Three qubits on a triangle with XX coupling, and one mode with bond coupling

With Pauli matrices X, Y, Z and an untruncated oscillator a, in units of a's quantum,
H = 0.5(Z₁ + Z₂) + Z₃ + 0.5(X₁X₂ + X₁X₃ + X₂X₃) + a†a + 0.6(X₁X₂ − X₂X₃)(a + a†).
Bound the ground energy E from below, by sums of squares and by constraints on the ground state's moments.

Bounds are rounded outwards (lower ones down, upper ones up). Gaps and percentages come from the printed numbers, unless stated otherwise.

H is real and commutes with Z₁Z₂Z₃. A Ritz state with up to 12 quanta gives E ≤ −2.627883, which is S ≈ 0.428 below the uncoupled level at −2.200. Dropping the square A†A with A = 0.6(X₁X₂ − X₂X₃) + a leaves −0.72 + 0.5(Z₁ + Z₂) + Z₃ + 0.5(X₁X₂ + X₂X₃) + 1.22X₁X₃, so E ≥ −3.2015, a gap of 1.3 S.

Any other squares A†A may be dropped too, if what remains acts on the qubits alone. Letting A combine a, a† and qubit operators of the same symmetry gives −2.6976, closing 88% of that gap. Further terms in A, the best pair first, with the runners-up in brackets:
X₁X₃a and X₁X₃a†: −2.6387, 98% closed (in their place, the pair with Z₂a would reach about −2.6528 and that with Z₁Z₃a −2.6528).
iY₁X₂a and iY₁X₂a†: −2.62880, 99.8% closed (in their place, the pair with Y₂Y₃a would reach about −2.62880 and that with iX₁Y₂Z₃a −2.62880).

Pruned and rounded, such a certificate is H = R + Σ Qᵢⱼvᵢ†vⱼ, with Q positive semidefinite and given by its lower triangle:
v = (X₁X₂, iY₁X₂, X₂X₃, iX₂Y₃, iX₁Y₂Z₃, a, a†, X₁X₃a, X₁X₃a†),
Q = [0.349; −0.096, 0.033; −0.366, 0.105, 0.4; 0.281, −0.09, −0.308, 0.267; 0.166, −0.053, −0.182, 0.156, 0.094; 0.328, −0.078, −0.317, 0.228, 0.135, 0.388; 0.225, −0.078, −0.255, 0.228, 0.135, 0.159, 0.206; −0.235, 0.064, 0.277, −0.188, −0.111, −0.162, −0.162, 0.265; 0.207, −0.064, −0.23, 0.188, 0.111, 0.162, 0.162, −0.159, 0.141].
Expanding reproduces H's terms with oscillators, for example:
X₁X₂a: 0.328 + 0.225 + 0.277 − 0.23 = 0.6
X₂X₃a: −0.235 + 0.207 − 0.317 − 0.255 = −0.6
a†a: 0.388 + 0.206 + 0.265 + 0.141 = 1
iY₁X₂a: 0.078 − 0.078 = 0
iX₂Y₃a: −0.228 + 0.228 = 0
Y₂Y₃a: −0.111 + 0.111 = 0
X₁X₂Z₃a: 0.188 − 0.188 = 0
iX₁Y₂Z₃a: −0.135 + 0.135 = 0
Z₁X₂X₃a: −0.064 + 0.064 = 0
a²: 0.159 − 0.159 = 0
What remains is R = −1.49 + 0.308Z₁ + 0.5Z₂ + 0.384Z₃ + 0.5(X₁X₂ + X₂X₃) + 0.908X₁X₃ + 0.18Y₁Y₃ + 0.332Z₂Z₃ + 0.312X₁Z₂X₃ + 0.106Z₁Z₂Z₃, whose lowest eigenvalue gives E ≥ −2.727. This short version closes 83% of the first gap.

Allowing every A that is linear in the oscillator is the same as minimizing ⟨H⟩ over moments of degree 2 with all ⟨A†A⟩ ≥ 0, and gives −2.62860. An eigenstate also has ⟨[H, O]⟩ = 0, which that optimum violates. Of the most violated cases, these four gain most, with shares from unrounded bounds:
[H, Z₃a] = 0.6iX₂Y₃ − 0.6X₁X₂Z₃ − Z₃a − i(X₁Y₃a + X₂Y₃a) + 1.2i(X₂Y₃a² + X₂Y₃a†a) has the mean −0.019. Imposed alone, it closes 20% of what is left.
[H, Z₁Z₂a] = 0.6Y₁Y₂ + 0.6iZ₁Y₂X₃ − Z₁Z₂a − i(Y₁Z₂X₃a + Z₁Y₂X₃a) + 1.2i(Z₁Y₂X₃a² + Z₁Y₂X₃a†a) has the mean 0.019. Imposed alone, it closes 20% of what is left.
[H, Z₂Z₃a] = −0.6Y₂Y₃ − 0.6iX₁Y₂Z₃ − Z₂Z₃a − i(X₁Y₂Z₃a + X₁Z₂Y₃a) − 1.2i(X₁Y₂Z₃a² + X₁Y₂Z₃a†a) has the mean 0.018. Imposed alone, it closes 15% of what is left.
[H, Z₁a] = −0.6iY₁X₂ + 0.6Z₁X₂X₃ − Z₁a − i(Y₁X₂a + Y₁X₃a) − 1.2i(Y₁X₂a² + Y₁X₂a†a) has the mean −0.018. Imposed alone, it closes 15% of what is left.
A ground state has ⟨O†[H, O]⟩ ≥ 0 as well, since O cannot lower its energy. One case limits the fourth moment:
O = a²: ⟨1.2(X₁X₂a†²a − X₂X₃a†²a) + 2a†²a²⟩ ≤ 0.

In the table O runs over the products whose commutator fits the degree, and ⟨Oᵢ†[H, Oⱼ]⟩ is a positive matrix. A row keeps the bound from a subset of its constraints if that came out higher.
constraints | moments | lower bound | gap/S | time
degree 2: squares | 103 | −2.62860 | 0.0017 | 30 ms
and [H, O] | 103 | −2.62799 | 2.5e-4 | 40 ms
and O†[H, O] | 103 | −2.62799* | 2.5e-4 | 0.3 s
degree 4: squares alone | 251 | −2.62860 | 0.0017 | 0.2 s
and O†[H, O] for O = a² | 251 | −2.627948 | 1.5e-4 | 0.1 s
and [H, O] | 251 | −2.627897 | 3.3e-5 | 0.3 s
and O†[H, O] | 251 | −2.627897* | 3.3e-5 | 4 s
*Proved, but the solver was too inaccurate to tell whether these constraints give more.
Squares of degree 4 alone gain nothing, as their quartic terms cannot cancel. The solver's residuals are bounded with the ground state's ‖aᵏψ‖ ≤ 1.2ᵏ, which follows from taking those powers for O. Maximizing ⟨H⟩ under the last row's constraints gives E ≤ −2.62772 with no trial state.

With ⟨H⟩ held below the Ritz bound, the sixth row encloses these moments of the equal mixture of ground states:
moment | first row's optimum (uncertified) | proved
⟨Z₁⟩ | −0.621 | [−0.6242, −0.6238]
⟨Z₂⟩ | −0.599 | [−0.6014, −0.6011]
⟨Z₃⟩ | −0.758 | [−0.7587, −0.7584]
⟨X₁X₂⟩ | −0.364 | [−0.364, −0.362]
⟨X₁X₃⟩ | −0.538 | [−0.5356, −0.5353]
⟨X₂X₃⟩ | 0.107 | [0.104, 0.106]
⟨X₁X₂a⟩ | −0.621 | [−0.6144, −0.6140]
⟨X₂X₃a⟩ | 0.526 | [0.5236, 0.5239]
⟨a²⟩ | 0.688 | [0.6826, 0.6830]